Closed walks for free fermions on an open ladder of four rungs

Each site has one fermion mode, and the number of particles is free. Enclose the lowest eigenvalue E₀ of
  (a) H = (−2c₁†c₂ − 2c₁†c₃ − 2c₂†c₄ + c₃†c₄ − 2c₃†c₅ − 2c₄†c₆ + c₅†c₆ − 2c₅†c₇ − 2c₆†c₈ − 2c₇†c₈ + h.c.) − c₁†c₁ − c₂†c₂ + c₃†c₃ + c₄†c₄ + c₅†c₅ + c₆†c₆ − c₇†c₇ − c₈†c₈
  (b) H = (−c₁†c₂ + c₁†c₃ + c₂†c₄ − c₃†c₄ + c₃†c₅ + c₄†c₆ − c₅†c₆ + c₅†c₇ + c₆†c₈ − c₇†c₈ + h.c.)
  (c) H = (−c₁†c₂ − 3c₁†c₃ − 3c₂†c₄ − 2c₃†c₄ − c₃†c₅ − c₄†c₆ − 2c₅†c₆ − 3c₅†c₇ − 3c₆†c₈ − c₇†c₈ + h.c.)

Bounds, including intermediate ones, are rounded outwards (lower ones down, upper ones up). Percentages come from the rounded numbers as printed.

(a) Let T be the one-particle matrix. Filling its negative levels gives E₀ = (tr T − S)/2, with S = tr |T|. S is bounded through the traces of powers of T, which are sums over closed walks. Here tr T = 0. Applied to each site's unit vector, T, T² and T³ give
  site 1 (and 2, 7, 8, in another order): (−1, −2, −2, 0, 0, 0, 0, 0), (9, 4, 0, 2, 4, 0, 0, 0), (−17, −26, −24, −6, 4, 0, −8, 0)
  site 3 (and 4, 5, 6): (−2, 0, 1, 1, −2, 0, 0, 0), (0, 2, 10, 2, −4, −4, 4, 0), (−24, −6, 20, 16, −36, −12, 4, 0)
Their squared norms add up to tr T² = 4·9 + 4·10 = 76, tr T⁴ = 4·117 + 4·156 = 1092 and tr T⁶ = 4·1657 + 4·2724 = 17524. By Hölder's inequality, √((tr T²)³/tr T⁴) ≤ S ≤ √(n tr T²) for n sites. That is √(76³/1092) ≤ S ≤ √(8·76), or 20.0497 ≤ S ≤ 24.6577.

By the rows' sums of absolute values, every level has a size x between 0 and 6. Sum over the levels a polynomial that is nonnegative there, and whose only odd power is x:
  (x − 3)²(6 − x)(x + 12) = −x⁴ + 99x² − 486x + 648, so S ≤ (−1092 + 99·76 + 648·8)/486 = 1936/81 ≤ 23.9013
  (x² − 6x + 8)²(x² + 12x + 44) = x⁶ − 48x⁴ + 1200x² − 3456x + 2816, so S ≤ (17524 − 48·1092 + 1200·76 + 2816·8)/3456 ≤ 22.8114
Finally, E₀ = −S/2.

Hence −11.4057 ≤ E₀ ≤ −10.0248, a gap of 14% of the upper bound's depth below the spectrum's mean (at 0). Numerically (uncertified) E₀ ≈ −11.0927, so the upper bound has 77% of the slack.

(b) Here tr T = 0. Applied to each site's unit vector, T, T² and T³ give
  site 1 (and 2, 7, 8): (0, −1, 1, 0, 0, 0, 0, 0), (2, 0, 0, −2, 1, 0, 0, 0), (0, −4, 5, 0, 0, −3, 1, 0)
  site 3 (and 4, 5, 6): (1, 0, 0, −1, 1, 0, 0, 0), (0, −2, 3, 0, 0, −2, 1, 0), (5, 0, 0, −7, 6, 0, 0, −3)
So tr T² = 4·2 + 4·3 = 20, tr T⁴ = 4·9 + 4·18 = 108 and tr T⁶ = 4·51 + 4·119 = 680. By Hölder's inequality, √(20³/108) ≤ S ≤ √(8·20), or 8.6066 ≤ S ≤ 12.6492.

Now x ≤ 3:
  (x − 1)²(3 − x)(x + 5) = −x⁴ + 18x² − 32x + 15, so S ≤ (−108 + 18·20 + 15·8)/32 = 93/8 = 11.625
  (2x² − 7x + 5)²(4x² + 28x + 59) = 16x⁶ − 272x⁴ + 2211x² − 3430x + 1475, so S ≤ (16·680 − 272·108 + 2211·20 + 1475·8)/3430 ≤ 10.9400
  x(x − 2)²(3 − x)(7x² + 49x + 100) = −7x⁶ + 131x⁴ − 1012x² + 1200x, so S ≥ (7·680 − 131·108 + 1012·20)/1200 = 2713/300 ≥ 9.0433
Finally, E₀ = −S/2.

Hence −5.4700 ≤ E₀ ≤ −4.5216, a gap of 21% of the upper bound's depth below the spectrum's mean (at 0). Numerically E₀ ≈ −5.2361, so the upper bound has 75% of the slack.

(c) Here tr T = 0. Applied to each site's unit vector, T, T² and T³ give
  site 1 (and 2, 7, 8): (0, −1, −3, 0, 0, 0, 0, 0), (10, 0, 0, 9, 3, 0, 0, 0), (0, −37, −51, 0, 0, −15, −9, 0)
  site 3 (and 4, 5, 6): (−3, 0, 0, −2, −1, 0, 0, 0), (0, 9, 14, 0, 0, 4, 3, 0), (−51, 0, 0, −59, −31, 0, 0, −15)
So tr T² = 4·10 + 4·14 = 96, tr T⁴ = 4·190 + 4·302 = 1968 and tr T⁶ = 4·4276 + 4·7268 = 46176. By Hölder's inequality, √(96³/1968) ≤ S ≤ √(8·96), or 21.2028 ≤ S ≤ 27.7129.

Now x ≤ 6:
  (x − 3)²(6 − x)(x + 12) = −x⁴ + 99x² − 486x + 648, so S ≤ (−1968 + 99·96 + 648·8)/486 = 2120/81 ≤ 26.1729
  (x² − 7x + 10)²(x² + 14x + 59) = x⁶ − 68x⁴ + 2211x² − 6860x + 5900, so S ≤ (46176 − 68·1968 + 2211·96 + 5900·8)/6860 = 6136/245 ≤ 25.0449
  x(x − 4)²(6 − x)(7x² + 98x + 400) = −7x⁶ + 524x⁴ − 16192x² + 38400x, so S ≥ (7·46176 − 524·1968 + 16192·96)/38400 = 22.0425
Finally, E₀ = −S/2.

Hence −12.5225 ≤ E₀ ≤ −11.0212, a gap of 14% of the upper bound's depth below the spectrum's mean (at 0). Numerically E₀ ≈ −12.3246, so the upper bound has 87% of the slack.